Temple's inequality for the transverse-field Ising model on a star with four arms

The bonds ⟨ij⟩ are 1–2, 1–3, 1–4, 1–5. With Pauli matrices, H = Σ J ZᵢZⱼ − Σ h Xᵢ. Enclose the lowest eigenvalue E₀ for
  (a) J = −3; h = 4
  (b) J = −1; h = 1
  (c) J = −1; h = 4

Bounds on energies and overlaps are rounded outwards (lower ones down, upper ones up). Percentages come from the rounded numbers as printed.

(a) No off-diagonal element is positive, so by Perron–Frobenius some ground state is nonnegative and has every symmetry. Up to the site permutations (2 3 4 5) and (2 3), and flipping all spins, the amplitudes (with their weights) are ψ₁ on ↑↑↑↑↑ (2), ψ₂ on ↓↑↑↑↑ (2), ψ₃ on ↑↓↑↑↑ (8), ψ₄ on ↓↓↑↑↑ (8), ψ₅ on ↑↓↓↑↑ (12). The weight w counts the configurations that share an amplitude. H is symmetric for the squared norm Σ wψ², and ⟨H⟩ = Σ wψ(Hψ)/Σ wψ². On the amplitudes, H acts as
  (Hψ)₁ = −12ψ₁ − 4ψ₂ − 16ψ₃
  (Hψ)₂ = −4ψ₁ + 12ψ₂ − 16ψ₄
  (Hψ)₃ = −4ψ₁ − 6ψ₃ − 4ψ₄ − 12ψ₅
  (Hψ)₄ = −4ψ₂ − 4ψ₃ + 6ψ₄ − 12ψ₅
  (Hψ)₅ = −8ψ₃ − 8ψ₄ − 4ψ₅

Delete row and column 3. What is left maps (2, 1, 1, 1) to (−28, −12, −10, −12), so none of its levels is below the smallest entry-by-entry ratio of the second vector to the first (Barta). By interlacing, the second level of these equations is at least β = −14. Then ⟨(H − E₀)(H − β)⟩ ≥ 0 gives E₀ ≥ ⟨H⟩ − σ²/(β − ⟨H⟩), for a state of variance σ² with ⟨H⟩ < β (Temple), while E₀ ≤ ⟨H⟩.

ψ = (4, 1, 2, 1, 1) has Hψ = (−84, −20, −44, −18, −28), and
  ⟨ψ|ψ⟩ = 32 + 2 + 32 + 8 + 12 = 86
  ⟨ψ|Hψ⟩ = −672 − 40 − 704 − 144 − 336 = −1896
  ⟨Hψ|Hψ⟩ = 14112 + 800 + 15488 + 2592 + 9408 = 42400
So ⟨H⟩ = −1896/86 = −948/43 ≤ −22.0465 and σ² = 42400/86 − (1896/86)² ≈ 6.9746. In terms of the three sums, Temple's bound is (β⟨ψ|Hψ⟩ − ⟨Hψ|Hψ⟩)/(β⟨ψ|ψ⟩ − ⟨ψ|Hψ⟩), so E₀ ≥ [−14·(−1896) − 42400]/[−14·86 + 1896] = −3964/173 ≥ −22.9133.

ψ = (10, 3, 6, 3, 4) has Hψ = (−228, −52, −136, −66, −88), and
  ⟨ψ|ψ⟩ = 200 + 18 + 288 + 72 + 192 = 770
  ⟨ψ|Hψ⟩ = −4560 − 312 − 6528 − 1584 − 4224 = −17208
  ⟨Hψ|Hψ⟩ = 103968 + 5408 + 147968 + 34848 + 92928 = 385120
So ⟨H⟩ = −17208/770 = −8604/385 ≤ −22.3480 and σ² = 385120/770 − (17208/770)² ≈ 0.7204. Then E₀ ≥ [−14·(−17208) − 385120]/[−14·770 + 17208] ≥ −22.4344. This state's squared overlap with the ground state is at least (β − ⟨H⟩)/(β − E₀) (Eckart), and so by the lower bound at least 0.989.

Hence −22.4344 ≤ E₀ ≤ −22.3480, a gap of 0.83% of the trial energy's depth below the best unsymmetrized configuration (at −12). Numerically (uncertified) E₀ ≈ −22.3758, so the lower bound has 68% of the slack.

(b) Now
  (Hψ)₁ = −4ψ₁ − ψ₂ − 4ψ₃
  (Hψ)₂ = −ψ₁ + 4ψ₂ − 4ψ₄
  (Hψ)₃ = −ψ₁ − 2ψ₃ − ψ₄ − 3ψ₅
  (Hψ)₄ = −ψ₂ − ψ₃ + 2ψ₄ − 3ψ₅
  (Hψ)₅ = −2ψ₃ − 2ψ₄ − ψ₅

Delete row and column 3. What is left maps (4, 1, 1, 1) to (−17, −4, −2, −3), so β = −17/4.

ψ = (4, 1, 2, 1, 1) has Hψ = (−25, −4, −12, −4, −7), and
  ⟨ψ|ψ⟩ = 32 + 2 + 32 + 8 + 12 = 86
  ⟨ψ|Hψ⟩ = −200 − 8 − 192 − 32 − 84 = −516
  ⟨Hψ|Hψ⟩ = 1250 + 32 + 1152 + 128 + 588 = 3150
So ⟨H⟩ = −516/86 = −6 and σ² = 3150/86 − (516/86)² ≈ 0.6279. Then E₀ ≥ [−(17/4)·(−516) − 3150]/[−(17/4)·86 + 516] = −1914/301 ≥ −6.3589.

ψ = (13, 2, 6, 2, 3) has Hψ = (−78, −13, −36, −13, −19), and
  ⟨ψ|ψ⟩ = 338 + 8 + 288 + 32 + 108 = 774
  ⟨ψ|Hψ⟩ = −2028 − 52 − 1728 − 208 − 684 = −4700
  ⟨Hψ|Hψ⟩ = 12168 + 338 + 10368 + 1352 + 4332 = 28558
So ⟨H⟩ = −4700/774 = −2350/387 ≤ −6.0723 and σ² = 28558/774 − (4700/774)² ≈ 0.0232. Then E₀ ≥ [−(17/4)·(−4700) − 28558]/[−(17/4)·774 + 4700] ≥ −6.0851. This state's squared overlap with the ground state is at least 0.993.

Hence −6.0851 ≤ E₀ ≤ −6.0723, a gap of 0.62% of the trial energy's depth below the best unsymmetrized configuration (at −4). Numerically E₀ ≈ −6.0783, so the lower bound has 53% of the slack.

(c) Now
  (Hψ)₁ = −4ψ₁ − 4ψ₂ − 16ψ₃
  (Hψ)₂ = −4ψ₁ + 4ψ₂ − 16ψ₄
  (Hψ)₃ = −4ψ₁ − 2ψ₃ − 4ψ₄ − 12ψ₅
  (Hψ)₄ = −4ψ₂ − 4ψ₃ + 2ψ₄ − 12ψ₅
  (Hψ)₅ = −8ψ₃ − 8ψ₄ − 4ψ₅

Delete row and column 5. What is left maps (4, 2, 2, 1) to (−56, −24, −24, −14), so β = −14.

ψ = (1, 1, 1, 1, 1) has Hψ = (−24, −16, −22, −18, −20), and
  ⟨ψ|ψ⟩ = 2 + 2 + 8 + 8 + 12 = 32
  ⟨ψ|Hψ⟩ = −48 − 32 − 176 − 144 − 240 = −640
  ⟨Hψ|Hψ⟩ = 1152 + 512 + 3872 + 2592 + 4800 = 12928
So ⟨H⟩ = −640/32 = −20 and σ² = 12928/32 − (640/32)² = 4. Then E₀ ≥ [−14·(−640) − 12928]/[−14·32 + 640] = −62/3 ≥ −20.6667.

ψ = (16, 10, 14, 11, 12) has Hψ = (−328, −200, −280, −218, −248), and
  ⟨ψ|ψ⟩ = 512 + 200 + 1568 + 968 + 1728 = 4976
  ⟨ψ|Hψ⟩ = −10496 − 4000 − 31360 − 19184 − 35712 = −100752
  ⟨Hψ|Hψ⟩ = 215168 + 80000 + 627200 + 380192 + 738048 = 2040608
So ⟨H⟩ = −100752/4976 = −6297/311 ≤ −20.2475 and σ² = 2040608/4976 − (100752/4976)² ≈ 0.1252. Then E₀ ≥ [−14·(−100752) − 2040608]/[−14·4976 + 100752] ≥ −20.2677. This state's squared overlap with the ground state is at least 0.996.

Hence −20.2677 ≤ E₀ ≤ −20.2475, a gap of 0.12% of the trial energy's depth below the best unsymmetrized configuration (at −4). Numerically E₀ ≈ −20.2519, so the lower bound has 78% of the slack.